A particle on a graph of eight sites and ten bonds with one lead

A particle hops with amplitude −1 along the bonds 1–2, 1–3, 2–4, 2–5, 3–4, 3–6, 4–7, 5–7, 5–8, 6–8, and along semi-infinite chains: one at site 3. The graph's sites have energies ε, and the chains' sites 0. Is the bottom of the spectrum, E₀, a bound state below the band edge −2?
  (a) ε = (1, 0, 1, 1, 0, 1, 0, 0)
  (b) ε = (0, 0, 0, 0, 0, 0, 0, 0)
  (c) ε = (2, 0, 3, 1, 0, 3, 0, 0)
  (d) ε = (0, 0, 1, 0, 0, 0, 0, 1)

Bounds are rounded outwards (lower ones down, upper ones up). Percentages come from the rounded numbers as printed.

(a) No hopping is positive, so for any positive ψ, H minus the ratios Hψ/ψ is a sum of squares. The least ratio is therefore a lower bound, even if ψ is not normalizable. Let ψ change by a factor x with each step out along a chain, where the ratio is then −x − 1/x. With x = 3/5 and ψ = (13, 27, 16, 20, 29, 10, 22, 17), Hψ on the graph is
  13 − 27 − 16 = −30, −13 − 20 − 29 = −62, 16 − 13 − 20 − 10 − 48/5 = −183/5, 20 − 27 − 16 − 22 = −45, −27 − 22 − 17 = −66, 10 − 16 − 17 = −23, −20 − 29 = −49, −29 − 10 = −39
The least ratio is −30/13 there and −34/15 outside, so E₀ ≥ −30/13 ≥ −2.3077.

For an upper bound, take x = 3/5 and ψ = (4, 8, 5, 6, 8, 3, 6, 5). A chain at site i has the amplitudes ψᵢx, ψᵢx², …, which add ψᵢ²x²/(1 − x²) to the squared norm and −2ψᵢ²x/(1 − x²) to the energy. Over the chains Σψᵢ² = 25, so ⟨H⟩ = [−2(32 + 20 + 48 + 64 + 30 + 15 + 36 + 48 + 40 + 15) + 16 + 25 + 36 + 9 − 25·(15/8)]/[275 + 25·(9/16)] = −2102/925 ≤ −2.2724. As that is below −2, the particle binds.

Hence −2.3077 ≤ E₀ ≤ −2.2724, a gap of 13% of the trial state's binding energy (2.2724 − 2 = 0.2724). Numerically (uncertified) E₀ ≈ −2.2749, so the lower bound has 93% of the slack.

(b) With x = 4/9 and ψ = (20, 26, 28, 27, 23, 16, 19, 15), Hψ is
  −26 − 28 = −54, −20 − 27 − 23 = −70, −20 − 27 − 16 − 112/9 = −679/9, −26 − 28 − 19 = −73, −26 − 19 − 15 = −60, −28 − 15 = −43, −27 − 23 = −50, −23 − 16 = −39
The least ratio is −73/27 there and −97/36 outside, so E₀ ≥ −73/27 ≥ −2.7038.

For an upper bound, take x = 4/9 and ψ = (6, 8, 9, 9, 7, 5, 6, 4). Over the chains Σψᵢ² = 81, so ⟨H⟩ = [−2(48 + 54 + 72 + 56 + 81 + 45 + 54 + 42 + 28 + 20) − 81·(72/65)]/[388 + 81·(16/65)] ≤ −2.6712. As that is below −2, the particle binds.

Hence −2.7038 ≤ E₀ ≤ −2.6712, a gap of 4.9% of the trial state's binding energy (2.6712 − 2 = 0.6712). Numerically E₀ ≈ −2.6753, so the lower bound has 87% of the slack.

(c) With x = 2/3 and ψ = (8, 25, 7, 17, 29, 5, 22, 16), Hψ is
  16 − 25 − 7 = −16, −8 − 17 − 29 = −54, 21 − 8 − 17 − 5 − 14/3 = −41/3, 17 − 25 − 7 − 22 = −37, −25 − 22 − 16 = −63, 15 − 7 − 16 = −8, −17 − 29 = −46, −29 − 5 = −34
The least ratio is −37/17 there and −13/6 outside, so E₀ ≥ −37/17 ≥ −2.1765.

For an upper bound, take x = 2/3 and ψ = (2, 7, 2, 5, 8, 1, 6, 4). Over the chains Σψᵢ² = 4, so ⟨H⟩ = [−2(14 + 4 + 35 + 56 + 10 + 2 + 30 + 48 + 32 + 4) + 8 + 12 + 25 + 3 − 4·(12/5)]/[199 + 4·(4/5)] = −2158/1011 ≤ −2.1345. As that is below −2, the particle binds.

Hence −2.1765 ≤ E₀ ≤ −2.1345, a gap of 31% of the trial state's binding energy (2.1345 − 2 = 0.1345). Numerically E₀ ≈ −2.1384, so the lower bound has 91% of the slack.

(d) With x = 1/2 and ψ = (21, 30, 21, 29, 25, 13, 22, 11), Hψ is
  −30 − 21 = −51, −21 − 29 − 25 = −75, 21 − 21 − 29 − 13 − 21/2 = −105/2, −30 − 21 − 22 = −73, −30 − 22 − 11 = −63, −21 − 11 = −32, −29 − 25 = −54, 11 − 25 − 13 = −27
The least ratio is −63/25 there and −5/2 outside, so E₀ ≥ −2.52.

For an upper bound, take x = 1/2 and ψ = (5, 7, 5, 7, 6, 3, 5, 3). Over the chains Σψᵢ² = 25, so ⟨H⟩ = [−2(35 + 25 + 49 + 42 + 35 + 15 + 35 + 30 + 18 + 9) + 25 + 9 − 25·(4/3)]/[227 + 25·(1/3)] = −878/353 ≤ −2.4872. As that is below −2, the particle binds.

Hence −2.52 ≤ E₀ ≤ −2.4872, a gap of 6.7% of the trial state's binding energy (2.4872 − 2 = 0.4872). Numerically E₀ ≈ −2.4911, so the lower bound has 88% of the slack.